Sums of squares for the gap of a qutrit chain with a matrix-product ground state

On an infinite chain with the states |0⟩, |1⟩, |2⟩, Ω has amplitudes ⋯A(s₁)A(s₂)⋯, where
A(0) = [[0,1,0], [0,0,0], [2,0,0]]
A(1) = [[2,0,0], [0,0,0], [0,−1,0]]
A(2) = [[0,0,0], [0,2,−1], [0,0,0]]
In H = Σhᵢ, each h projects 3 adjacent sites on the kernel of their density matrix in Ω. Bound the bulk gap Δ.

All bounds are rounded outwards (lower ones down, upper ones up). The percentage width comes from the printed bounds, as does the percentage after “at least”, which is rounded down.

The entries of A(s₁)A(s₂)A(s₃) give the 3-site states that occur in Ω:
(1,1): −2|020⟩ + 8|111⟩
(1,2): |021⟩ + 4|022⟩ + 4|102⟩ + 4|110⟩
(1,3): −2|022⟩ − 2|102⟩
(2,1): −4|201⟩ − 4|220⟩
(2,2): −2|200⟩ + 2|212⟩ + 2|221⟩ + 8|222⟩
(2,3): −|212⟩ − 4|222⟩
(3,1): 8|011⟩ + 2|120⟩
(3,2): 4|002⟩ + 4|010⟩ − |121⟩ − 4|122⟩
(3,3): −2|002⟩ + 2|122⟩
They span 9 of 27 dimensions. Products of length 2 span all 3×3 matrices and 3 sites have exactly 9 zero-energy states. So on any longer stretch those differ only by their end indices, and Ω is the infinite chain's only one. The range of h, split into the parts P that it does not mix, is the orthogonal complement, spanned by these orthogonal vectors (squared norms in brackets):
P₁: φ₁ = |000⟩ (1); φ₂ = |001⟩ (1); φ₃ = |012⟩ (1); φ₄ = |100⟩ (1); φ₅ = |101⟩ (1); φ₆ = |112⟩ (1); φ₇ = |202⟩ (1); φ₈ = |210⟩ (1); φ₉ = |211⟩ (1)
P₂: φ₁₀ = |002⟩ + |122⟩ (2)
P₃: φ₁₁ = |010⟩ + 4|121⟩ (17)
P₄: φ₁₂ = |011⟩ − 4|120⟩ (17)
P₅: φ₁₃ = 4|020⟩ + |111⟩ (17)
P₆: φ₁₄ = 4|021⟩ − |110⟩ (17)
P₇: φ₁₅ = |022⟩ − |102⟩ (2)
P₈: φ₁₆ = |200⟩ + |221⟩ (2)
P₉: φ₁₇ = |201⟩ − |220⟩ (2)
P₁₀: φ₁₈ = 4|212⟩ − |222⟩ (17)

The transfer map E(X) = ΣA(s)XA(s)ᵀ is [[4,1,0,0,0], [0,4,−2,−2,1], [0,0,0,0,0], [0,0,0,0,0], [4,1,0,0,0]] on X₁₁,X₂₂,X₂₃,X₃₂,X₃₃ and [[0,0,0,0], [−2,0,2,0], [0,0,0,0], [2,0,−2,0]] on X₁₂,X₁₃,X₂₁,X₃₁. From x⁷(x − 3)(x − 5) = 0 its top eigenvalue is λ = 5, with left eigenvector L = [[4,0,0], [0,5,−2], [0,−2,1]] and right R = diag(1, 1, 1). The next in modulus is 3, so the correlation length is 1.96.

Upper bound. Superpose, with phases zˣ = e^(ikx), the states in which site x has B in place of A, where B(0) = 0, B(1) = 0, B(2) = 2e₂₂ − e₂₃ in matrix units eᵢⱼ. A term of H feels only the copies with B under it, and each φ with N ≠ 0 contributes:
φ | N = ⟨φ|BAA + zABA + z²AAB⟩ | tr(N†LNR)/‖φ‖²
φ₁₀ | −4ze₃₂ + 2ze₃₃ | 10
φ₁₁ | −4ze₃₂ | 16/17
φ₁₂ | −8ze₃₁ | 64/17
φ₁₃ | −8ze₁₁ | 256/17
φ₁₄ | 4ze₁₂ | 64/17
φ₁₅ | 4ze₁₂ − 2ze₁₃ | 40
φ₁₆ | 2ze₂₂ | 10
φ₁₇ | 4ze₂₁ | 40
φ₁₈ | −8ze₂₂ + 4ze₂₃ | 400/17
The sum 2500/17, over λ³tr(LR) = 1250, is the energy per site: 2/17 at k = 0. Less their component 1/2 along Ω, copies 0,1,2,3 sites apart overlap by 1/4, 3/20, 9/100, 27/500, and the Fourier sum of all overlaps is the squared norm per site, 1. So Δ ≤ 2/17. The single mode Σₓe^(ikx)(Oₓ − ⟨O⟩)Ω with O = |2⟩⟨2| and k = 0 gives 2/17. Optimizing B on 1, 2, 3, 4 sites (18, 54, 162, 486 parameters, 1 s) gives Δ ≤ 2/17, 2/17, 2/17, 2/17 at k = 0.

A short certificate, checked exactly, is M = 0.5{h₁,h₂} + 0.5{h₂,h₃} + {h₁,h₃} + ΣᵢΣ_P aᵢ(P) Pᵢ ≥ 0, where h = ΣP:
P | a₁, a₂, a₃ | 1 − Σa
P₁ | 0.3, 0.3, 0.29 | 0.11
P₂ | 0.22, 0.4, 0.27 | 0.11
P₃, P₄, P₅, P₆ | 0.25, 0.4, 0.24 | 0.11
P₇ | 0.22, 0.45, 0.22 | 0.11
P₈ | 0.3, 0.36, 0.23 | 0.11
P₉ | 0.23, 0.45, 0.21 | 0.11
P₁₀ | 0.2, 0.5, 0.19 | 0.11
The anticommutators have total weight 1 at each distance up to 2, as in H², and farther terms commute and have products ≥ 0. So the translates of M add up to at most H² − 0.11H, and Δ ≥ 0.11.

Lower bounds. Let εₘ be the least nonzero level of m consecutive terms with open ends. Terms more than 2 apart commute, so their products are ≥ 0, and ‖h‖ ≤ 1. Squaring the block and adding its translates, as Knabe did, then gives Δ ≥ (mεₘ − 2²)/(m − 2), which no length below makes positive. More flexibly, a semidefinite program makes Σᵢⱼhᵢhⱼ/(m − |i − j|) − γΣhᵢ/m + Y⊗1 − 1⊗Y ≥ 0 on the block, where Y acts on the excited states of m − 1 terms, within each class of strings that they connect. Over all translates Y cancels and only distant products are missing, so H² ≥ γH and Δ ≥ γ.
m | largest matrix | εₘ ≥ | unknowns in Y | γ | seconds
3 | 8 | 0.3760 | 117 | 0.117647 | 0.3
4 | 16 | 0.2861 | – | not run | 0.1
5 | 32 | 0.2358 | – | not run | 0.2
6 | 64 | 0.2050 | – | not run | 0.5
7 | 128 | 0.1848 | – | not run | 1

What mattered at m = 3. Each version of that inequality is limited by a worst block state (uncertified), whose products at distance 0, 1, … add up to about the best γ, in units of its energy. With Y = 0 it has 25, 50, 25% of its energy on successive terms (averaged over degenerate states), whereas Y forces equal shares.
version | % of its energy in the leading parts of h | products by distance | γ
Y = 0 | P₇: 24, P₉: 24, P₅: 16, P₁₀: 10, the rest: 26 | 1.0000, −0.9359, ≈0 | 0.0641
full | P₇: 25, P₉: 25, P₁₀: 17, P₅: 12, the rest: 21 | 1.000, −0.882, ≈0 | 0.117647
The best trial state puts ≈0, 7, <1, 3, 10, 3, 27, 7, 27, 16% of its energy in P₁, P₂, P₃, P₄, P₅, P₆, P₇, P₈, P₉, P₁₀.

So 0.117647 ≤ Δ ≤ 2/17, a width of under 0.001% of the upper bound. The level ε₇ exceeds Δ by at least 57%. A ring of 9 sites has gap 0.117647 (uncertified).